Lowest level of a polyomino of 18 squares with repulsive walls

· · · A · ·
· · B C D E
F G H I J K
L M N O · ·
P Q · R · ·

In the union of these 18 unit squares, a particle has the energy ∫|∇ψ|² + ∮αψ², so that ∂ψ/∂n + αψ = 0 on the boundary. Here α = 5 on every wall. Bound the lowest eigenvalue λ, in the continuum. Then bound the probabilities of some well-occupied squares.

Bounds, including those on probabilities, are rounded outwards (lower ones down, upper ones up). Gaps and the probabilities' ranges come from the printed bounds.

A constant ψ gives λ ≤ (5×24)/18 = 20/3. Along a straight run of squares, the energy per unit probability is at least the lowest level of an interval with the same length and end coefficients.

direction | runs | length | α at the ends | level ≥
along x | A, R | 1 | 5, 5 | 5.218
along x | BCDE, LMNO | 4 | 5, 5 | 0.510
along x | FGHIJK | 6 | 5, 5 | 0.241
along x | PQ | 2 | 5, 5 | 1.726
along y | ACIOR | 5 | 5, 5 | 0.338
along y | BHN, FLP, GMQ | 3 | 5, 5 | 0.856
along y | DJ, EK | 2 | 5, 5 | 1.726

No square's two runs are cheaper than I's, so slicing gives λ ≥ 0.579.

From above, try a piecewise bilinear ψ with these corner values:

 ·  ·  ·  0  0  ·  ·
 ·  ·  0  4  4  2  0
 1  3  7 19 16  8  1
 2 13 20 20  6  2  0
 2 11  6  4  1  ·  ·
 0  2  0  0  0  ·  ·

Summed over A to R, ∫|∇ψ|² = (96 + 1174 + 1116 + 672 + 220 + 516 + 984 + 654 + 676 + 616 + 220 + 610 + 534 + 1360 + 1216 + 412 + 420 + 60)/6 = 1926 and ∫ψ² = (192 + 2596 + 4716 + 2352 + 376 + 1050 + 4650 + 10092 + 8680 + 2608 + 376 + 2068 + 5856 + 6304 + 2740 + 700 + 1020 + 84)/36 = 4705/3. The integral of ψ² is 482/3 where α = 5. So λ ≤ 8188/4705 ≤ 1.741.

Hersch's method gives each shared edge its own number p, and adds p∫ψ² over that edge to the energy on one side and −p∫ψ² on the other, which changes nothing in total. Each square then separates into intervals with these Robin coefficients at their ends (α at walls), and λ is at least the lowest square's level. The table gives each interval's two coefficients and its ground state, with rounded constants and coordinates measured within the square, and adds up the exact levels, each rounded down.

square | x ends: ground state | y ends: ground state | level ≥
A | (5, 5): sin(2.28x + 0.43) | (−1.98, 5): sinh(1.94(1−y) + 0.41) | 5.218 − 3.782 = 1.436
B | (5, −0.26): sin(1.12x + 0.22) | (−0.77, 5): sin(0.396(1−y) + 0.079) | 1.259 + 0.156 = 1.415
C | (0.26, 0.54): cos(0.857x − 0.29) | (−0.3, 1.98): sin(0.827(1−y) + 0.40) | 0.734 + 0.684 = 1.418
D | (−0.54, 0.96): sinh(0.294(1−x) + 0.32) | (−0.13, 5): sin(1.22(1−y) + 0.24) | −0.087 + 1.500 = 1.413
E | (−0.96, 5): sinh(0.573(1−x) + 0.12) | (0.01, 5): sin(1.32(1−y) + 0.26) | −0.328 + 1.742 = 1.414
F | (5, −0.72): sin(0.526x + 0.10) | (−0.32, 5): sin(1.07(1−y) + 0.21) | 0.277 + 1.143 = 1.420
G | (0.72, −0.58): sinh(0.515x + 0.90) | (−0.02, 5): sin(1.30(1−y) + 0.25) | −0.266 + 1.692 = 1.426
H | (0.58, 0.07): cos(0.751x − 0.66) | (0.21, 0.77): cos(0.921y − 0.22) | 0.563 + 0.847 = 1.410
I | (−0.07, 0.77): cos(0.721x + 0.097) | (0.71, 0.3): cos(0.949y − 0.64) | 0.520 + 0.900 = 1.420
J | (−0.77, 0.94): sinh(0.725(1−x) + 1.0) | (5, 0.13): sin(1.39y + 0.27) | −0.526 + 1.938 = 1.412
K | (−0.94, 5): sinh(0.524(1−x) + 0.11) | (5, −0.01): sin(1.31y + 0.26) | −0.275 + 1.709 = 1.434
L | (5, −0.59): sin(0.760x + 0.15) | (0.6, 0.32): cos(0.916y − 0.58) | 0.577 + 0.839 = 1.416
M | (0.59, 0.05): cos(0.740x − 0.67) | (1.2, 0.02): cos(0.932y − 0.91) | 0.548 + 0.868 = 1.416
N | (−0.05, 0.12): cos(0.250x + 0.20) | (5, −0.21): sin(1.16y + 0.23) | 0.062 + 1.353 = 1.415
O | (−0.12, 5): sin(1.23(1−x) + 0.24) | (1.98, −0.71): sinh(0.309y + 0.16) | 1.518 − 0.096 = 1.422
P | (5, −0.46): sin(0.927x + 0.18) | (5, −0.6): sin(0.745y + 0.15) | 0.858 + 0.554 = 1.412
Q | (0.46, 5): sin(1.56(1−x) + 0.30) | (5, −1.2): sinh(1.00y + 0.20) | 2.422 − 1.005 = 1.417
R | (5, 5): sin(2.28x + 0.43) | (5, −1.98): sinh(1.94y + 0.41) | 5.218 − 3.782 = 1.436

Hence λ ≥ 1.410, set by H. Subdividing tightens this. Each row below uses the optimal p on its grid for the lower bound, and Rayleigh–Ritz with piecewise biquadratic functions for the upper one. Graded parts grow as 1:3:5:… from both ends.

parts per side | numbers p | functions | lower | upper | gap/upper | time
1 | 24 | 97 | 1.417 | 1.497 | 5.3% | 10 ms
2 equal | 120 | 337 | 1.458 | 1.490 | 2.1% | 20 ms
4 graded | 528 | 1249 | 1.4781 | 1.4873 | 0.62% | 60 ms
8 graded | 2208 | 4801 | 1.4846 | 1.4872 | 0.17% | 0.2 s
16 graded | 9024 | 18817 | 1.48645 | 1.48709 | 0.043% | 1.1 s

Add a potential ±v where the ground state has probability P. As a trial state it gives λ(±v) ≤ λ ± vP, so with λ ≤ 1.48709, Hersch's lower bounds on λ(+v) and λ(−v) confine P.

place | v | λ(+v) ≥ | λ(−v) ≥ | proved range of P | best trial state
H | 0.2 | 1.52115 | 1.44885 | 17.0% to 19.2% | 18.1%
I | 0.2 | 1.51777 | 1.45170 | 15.3% to 17.7% | 16.5%
N | 0.2 | 1.50610 | 1.46451 | 9.5% to 11.3% | 10.4%
C | 0.2 | 1.50378 | 1.46637 | 8.3% to 10.4% | 9.3%